The magnetization curve of the spin-(1, 1, 3/2) Heisenberg period-three chain

Each cell n ∈ ℤ has spins aₙ, bₙ and cₙ of lengths 1, 1 and 3/2 (ħ = 1), and

H = H₀ − h Sᶻ_total, with H₀ = Σₙ [aₙ·bₙ − 0.25 bₙ·cₙ + 0.25 cₙ·aₙ₊₁].

Bound M, the ground state's Sᶻ per cell, for h ≥ 0.

Bounds on energies, M and h are rounded outwards (lower ones down, upper ones up). Widths come from the printed bounds.

Let e(h) be the ground-state energy per cell. At h = 1, the translates of

K = 0.6 a₁·b₁ + 0.4 a₂·b₂ − 0.25 b₁·c₁ + 0.25 c₁·a₂ − 0.5 aᶻ₁ − 0.5 aᶻ₂ − 0.6 bᶻ₁ − 0.4 bᶻ₂ − cᶻ₁

add up to H. The lowest sectors of K begin at −3.223 for total Sᶻ = ½ (61 states), −3.8910 for 3/2 (49), −3.877 for 5/2 (31) and −3.634 for 7/2 (15). So e(1) ≥ −3.8910.

Below, L ≤ e comes in the same way from clusters of up to seven spins, with optimized weights. These are separate certificates, which are not printed, and L(1) = −3.8865 improves on the bound from K. A matrix-product state with ⟨H₀⟩ ≤ ε and magnetization m (both rounded safely) gives e ≤ U = ε − hm, rounded up. Reversing all spins shows that M ≥ 0 for h > 0. A ground state at h is a trial state at h′, so (h′ − h)M ≤ U(h) − L(h′), and the best h′ on each side gives the last column. A cluster certificate proves M = 3.5 for h > 2.153.

h | ε | m | U | L | proved M
0 | −2.3851 | 1.5 | −2.3851 | −2.3884 | within ±1.51
0.2 | −2.38512 | 1.5 | −2.68512 | −2.68596 | 1.483 to 1.502
0.4 | −2.38512 | 1.5 | −2.98512 | −2.98567 | 1.4958 to 1.5021
0.6 | −2.38512 | 1.5 | −3.28512 | −3.28571 | 1.4979 to 1.5035
0.8 | −2.38512 | 1.5 | −3.58512 | −3.58594 | 1.4986 to 1.5069
1 | −2.3851 | 1.5 | −3.8851 | −3.8865 | 1.499 to 1.519
1.2 | −2.3851 | 1.5 | −4.1851 | −4.1888 | 1.49 to 2.16
1.4 | −1.1141 | 2.5 | −4.6141 | −4.6153 | 2.12 to 2.51
1.6 | −1.11414 | 2.5 | −5.11414 | −5.1147 | 2.4942 to 2.5022
1.8 | −1.11414 | 2.5 | −5.61414 | −5.61458 | 2.4972 to 2.5053
2 | −1.1141 | 2.5 | −6.1141 | −6.1152 | 2.49 to 2.93
2.2 | 1 | 3.5 | −6.7 | −6.7 | 3.5

The trial energy −2.38512 − 1.5h exceeds L(0.2) by at most 0.00084 and L(1.2) by at most 0.00368, so 1.5 − 0.00084/(h − 0.2) ≤ M ≤ 1.5 + 0.00368/(1.2 − h) in between. For 0.3 ≤ h ≤ 0.9, this keeps M within 1.491 to 1.513, where 3/2 is 3/7 of saturation. The trial state at h = 0.2 has, averaged over n, ⟨aᶻₙ⟩ = −0.593, ⟨bᶻₙ⟩ = 0.654, ⟨cᶻₙ⟩ = 1.439, ⟨aₙ·bₙ⟩ = −1.755, ⟨bₙ·cₙ⟩ = 1.097 and ⟨cₙ·aₙ₊₁⟩ = −1.424.

The trial energy −1.11414 − 2.5h exceeds L(1.4) by at most 0.00116 and L(2) by at most 0.00106, so 2.5 − 0.00116/(h − 1.4) ≤ M ≤ 2.5 + 0.00106/(2 − h) in between. For 1.55 ≤ h ≤ 1.85, this keeps M within 2.492 to 2.508, where 5/2 is 5/7 of saturation. The trial state at h = 1.6 has, averaged over n, ⟨aᶻₙ⟩ = 0.340, ⟨bᶻₙ⟩ = 0.682, ⟨cᶻₙ⟩ = 1.478, ⟨aₙ·bₙ⟩ = −0.892, ⟨bₙ·cₙ⟩ = 1.124 and ⟨cₙ·aₙ₊₁⟩ = 0.235.

At h = 0.6, the rows 0.2 and 1 give (−2.68596 + 3.28512)/0.4 ≤ M ≤ (−3.28512 + 3.8865)/0.4. That interval depends on the cluster (a run of sites in the order a₁, b₁, c₁, a₂, …) as follows.

best of up to three clusters of each length, by the sum of both L | L(0.2) | L(1) | M(0.6) | width, as a part of saturation | time
c₁…c₂ | −2.6928 | −3.927 | 1.48 to 1.61 | 3.7% | 0.04 s
c₁…a₃ | −2.6908 | −3.8926 | 1.485 to 1.519 | 0.97% | 0.2 s
a₁…c₂ | −2.6888 | −3.888 | 1.490 to 1.508 | 0.51% | 0.4 s
first table (up to 7 spins) | −2.68596 | −3.8865 | 1.4979 to 1.5035 | 0.16% | 0.8 s

The rounded table can't prove an exactly flat plateau, but it limits how wide one can be. A state of magnetization M has ⟨H₀⟩ ≥ L + hM for every row of the first table. To be a ground state it must lie at or below every trial energy, which is possible only between the fields listed here for chosen values of M.

M | ⟨H₀⟩ ≥ | lowest h | highest h
1/2 | −2.3884 | 0 | (−2.38512 + 2.3884)/(1.5 − 0.5) ≤ 0.01
3/2 | −2.38567 | 0 | (−1.11414 + 2.38567)/(2.5 − 1.5) ≤ 1.28
5/2 | −1.11458 | (−1.11458 + 2.38512)/(2.5 − 1.5) ≥ 1.27 | (1 + 1.11458)/(3.5 − 2.5) ≤ 2.12